Casimir inequalities for a spin-½ Heisenberg strip with four sites, one square and one pentagon per cell

Each cell n ∈ ℤ has spins aₙ, bₙ, cₙ and dₙ of length ½ (ħ = 1), and

H = Σₙ [4 (aₙ·bₙ + bₙ·cₙ + bₙ·bₙ₊₁) + aₙ·dₙ + dₙ·aₙ₊₁ + cₙ·cₙ₊₁].

Bound the ground-state energy per cell, e, in exact rationals by adding angular momenta.

Bounds and percentage ranges are rounded outwards (lower ends down, upper ends up), but a fraction's decimal after ≈ is rounded to the nearest. The gap and percentages come from the printed bounds.

Averaged over n, let x = ⟨aₙ·bₙ⟩, y = ⟨aₙ·dₙ + dₙ·aₙ₊₁⟩/2, z = ⟨bₙ·cₙ⟩, u = ⟨bₙ·bₙ₊₁⟩ and v = ⟨cₙ·cₙ₊₁⟩, so that e = 4x + 2y + 4z + 4u + v. A block here is two groups of spins, with one coupling inside each and one between them. The pairs in a group of total length A add up to [A(A + 1) − Σs(s + 1)]/2, and groups of lengths A ≥ B have a scalar product in [−B(A + 1), AB]. A block's lowest level, averaged over its images under the lattice's symmetries, is a linear inequality on the means, and a linear program combines these.

Single bonds give x ≥ −3/4, y ≥ −3/4, z ≥ −3/4, u ≥ −3/4 and v ≥ −3/4, so e ≥ −3 − 3/2 − 3 − 3 − 3/4 = −45/4 = −11.25.

Blocks of three spins:
- a₂·(d₁ + b₂) ≥ −½×(1 + 1), so x + y ≥ −1 (the last optimum had −3/2).
- b₁·(a₁ + c₁) ≥ −½×(1 + 1), so x + z ≥ −1 (was −3/2).
- b₂·(b₁ + a₂) ≥ −½×(1 + 1), so x + u ≥ −1 (was −3/2).
- b₁·(c₁ + b₂) ≥ −½×(1 + 1), so z + u ≥ −1 (was −3/2).
- c₂·(c₁ + b₂) ≥ −½×(1 + 1), so z + v ≥ −1 (was −3/2).
Then e = 2(x + y) + (1/2)(x + z) + (3/2)(x + u) + (5/2)(z + u) + (z + v) ≥ −2 − 1/2 − 3/2 − 5/2 − 1 = −15/2 = −7.5. An optimal point is x = −1/2, y = −1/2, z = −1/2, u = −1/2, v = −1/2.

Blocks of four spins:
- a₂·(d₁ + b₂ + d₂) ≥ −½×(3/2 + 1), so x + 2y ≥ −5/4 (was −3/2).
- b₁·(a₁ + c₁ + b₂) ≥ −½×(3/2 + 1), so x + z + u ≥ −5/4 (was −3/2).
- b₂·(b₁ + c₂ + b₃) ≥ −½×(3/2 + 1), so z + 2u ≥ −5/4 (was −3/2).
- c₂·(c₁ + b₂ + c₃) ≥ −½×(3/2 + 1), so z + 2v ≥ −5/4 (was −3/2).
Then e = (x + 2y) + 3(x + z + u) + (1/2)(z + 2u) + (1/2)(z + 2v) ≥ −5/4 − 15/4 − 5/8 − 5/8 = −25/4 = −6.25. An optimal point is x = −1/4, y = −1/2, z = −3/4, u = −1/4, v = −1/4. Such blocks of five or six gain nothing in x, y, z, u and v alone.

Bring in the uncoupled p = ⟨aₙ·cₙ⟩, q = ⟨bₙ·dₙ + dₙ·bₙ₊₁⟩/2, r = ⟨aₙ·bₙ₊₁ + bₙ·aₙ₊₁⟩/2 and t = ⟨bₙ·cₙ₊₁ + cₙ·bₙ₊₁⟩/2, which must cancel in the end:
- With a₂ + b₂ of length 0 or 1, (a₂ + b₂)·(b₁ + d₁ + c₂ + d₂) + 3 a₂·b₂ is at least 0 − 9/4 = −9/4 or −3 + 3/4 = −9/4, so 3x + 2y + z + u + p + 2q + r ≥ −9/4.
- With a₂ + b₂ of length 0 or 1, 2 (a₂ + b₂)·(d₁ + c₂ + d₂) + 5 a₂·b₂ is at least 0 − 15/4 = −15/4 or −5 + 5/4 = −15/4, so 5x + 4y + 2z + 2p + 4q ≥ −15/4.
- b₂·(b₁ + a₂ + c₂ + b₃) ≥ −½×(2 + 1), so x + z + 2u ≥ −3/2.
- With a₁ + c₁ + b₂ of length ½ or 3/2, 3 b₁·(a₁ + c₁ + b₂) + a₁·c₁ + a₁·b₂ + c₁·b₂ is at least −9/4 − 3/4 = −3 or −15/4 + 3/4 = −3, so 3x + 3z + 3u + p + r + t ≥ −3.
- With d₁ + a₂ of length 0 or 1, −2 b₁·(d₁ + a₂) + d₁·a₂ is at least 0 − 3/4 = −3/4 or −1 + 1/4 = −3/4, so y − 2q − 2r ≥ −3/4.
- With b₂ + c₂ of length 0 or 1, 2 (b₂ + c₂)·(b₁ + c₁ + b₃) + 5 b₂·c₂ is at least 0 − 15/4 = −15/4 or −5 + 5/4 = −15/4, so 5z + 4u + 2v + 6t ≥ −15/4.
- With a₁ + b₂ of length 0 or 1, −2 c₁·(a₁ + b₂) + a₁·b₂ is at least 0 − 3/4 = −3/4 or −1 + 1/4 = −3/4, so −2p + r − 2t ≥ −3/4.
Then e = (7/27)(3x + 2y + z + u + p + 2q + r) + (11/54)(5x + 4y + 2z + 2p + 4q) + (13/18)(x + z + 2u) + (40/81)(3x + 3z + 3u + p + r + t) + (2/3)(y − 2q − 2r) + (5/27)(z + 2u) + (1/9)(5z + 4u + 2v + 6t) + (7/18)(z + 2v) + (47/81)(−2p + r − 2t) ≥ −7/12 − 55/72 − 13/12 − 40/27 − 1/2 − 25/108 − 5/12 − 35/72 − 47/108 = −323/54 ≈ −5.9815. An optimal point is x = −1/4, y = −53/108, z = −7/12, u = −1/3, v = −1/3, p = 2/9, q = 5/108, r = 1/12, t = 7/36.

All two-group blocks of up to six among nine consecutive spins (ordered a₁, b₁, c₁, d₁, a₂, …), with 23 unknowns, give e ≥ −5.8456 from 15 inequalities, a separate certificate that is not printed. The uncoupled p, q, r and t were picked with hindsight, by trying subsets of the means in this program's certificate.

From above, take products of blocks in which two groups at full length are coupled to their least total spin. The projection theorem gives the moments, and a bond between blocks has their product. Periods of 1 and 2 cells were searched.
- Single spins, repeated every two cells: point a₁, c₁, b₂, d₂ up and b₁, d₁, a₂, c₂ down. Then x = −1/4, y = (2×1/4 − 2×1/4)/4 = 0, z = −1/4, u = −1/4 and v = −1/4, so e ≤ −13/4 = −3.25.
- Pairs, repeated every cell: couple b₁ with c₁ to a singlet, so that ⟨b₁·c₁⟩ = −3/4; likewise d₁ with a₂. Then x = 0, y = (−3/4 + 0)/2 = −3/8, z = −3/4, u = 0 and v = 0, so e ≤ −15/4 = −3.75.
- Up to five spins, repeated every cell: couple a₁ + c₁ (spin 1) with b₁ + d₁ (spin 1) to a singlet, so that, for example, ⟨a₁·b₁⟩ = −1/2. Then x = −1/2, y = (0 − 1/2)/2 = −1/4, z = −1/2, u = 0 and v = 0, so e ≤ −9/2 = −4.5.

Numerically, locally translation-invariant density matrices on 11 spins certify e ≥ −5.215 (1 s for the best cluster tried), and a matrix-product state of bond dimension 32 certifies e ≤ −5.079 (1 s). The gap between the rational bounds −5.8456 (from all two-group blocks) and −9/2 is 1.3456, about 26% of |e| ≈ 5.079. By the numerical bounds, the rational lower bound's own error is 46 to 57% of that gap.

The matrix-product state has x = −0.300, y = −0.347, z = −0.524, u = −0.219, v = −0.214, p = 0.200, q = 0.063, r = 0.069 and t = 0.161 (uncertified). Its excess over −323/54 is the sum of each inequality's slack times its multiplier:

inequality | slack | multiplier | product
3x + 2y + z + u + p + 2q + r ≥ −9/4 | 0.308 | 7/27 | 0.080
5x + 4y + 2z + 2p + 4q ≥ −15/4 | 0.466 | 11/54 | 0.095
x + z + 2u ≥ −3/2 | 0.238 | 13/18 | 0.172
3x + 3z + 3u + p + r + t ≥ −3 | 0.301 | 40/81 | 0.149
y − 2q − 2r ≥ −3/4 | 0.139 | 2/3 | 0.093
z + 2u ≥ −5/4 | 0.288 | 5/27 | 0.053
5z + 4u + 2v + 6t ≥ −15/4 | 0.792 | 1/9 | 0.088
z + 2v ≥ −5/4 | 0.298 | 7/18 | 0.116
−2p + r − 2t ≥ −3/4 | 0.097 | 47/81 | 0.056

These products, from the rounded means, add up to 0.902.

With coupling J on the y and v bonds, e = 4x + 2Jy + 4z + 4u + Jv. Keep to coupled pairs. Other blocks then matter too:
- d₁·(a₁ + a₂) ≥ −½×(1 + 1), so y ≥ −1/2.
- c₂·(c₁ + c₃) ≥ −½×(1 + 1), so v ≥ −1/2.

J | optimal x, y, z, u, v | e ≥
0 to 4 | −1/4, −1/2, −3/4, −1/4, −1/4 | −5 − (5/4)J
4 to 16 | −1/4, −1/2, −1/4, −1/2, −1/2 | −4 − (3/2)J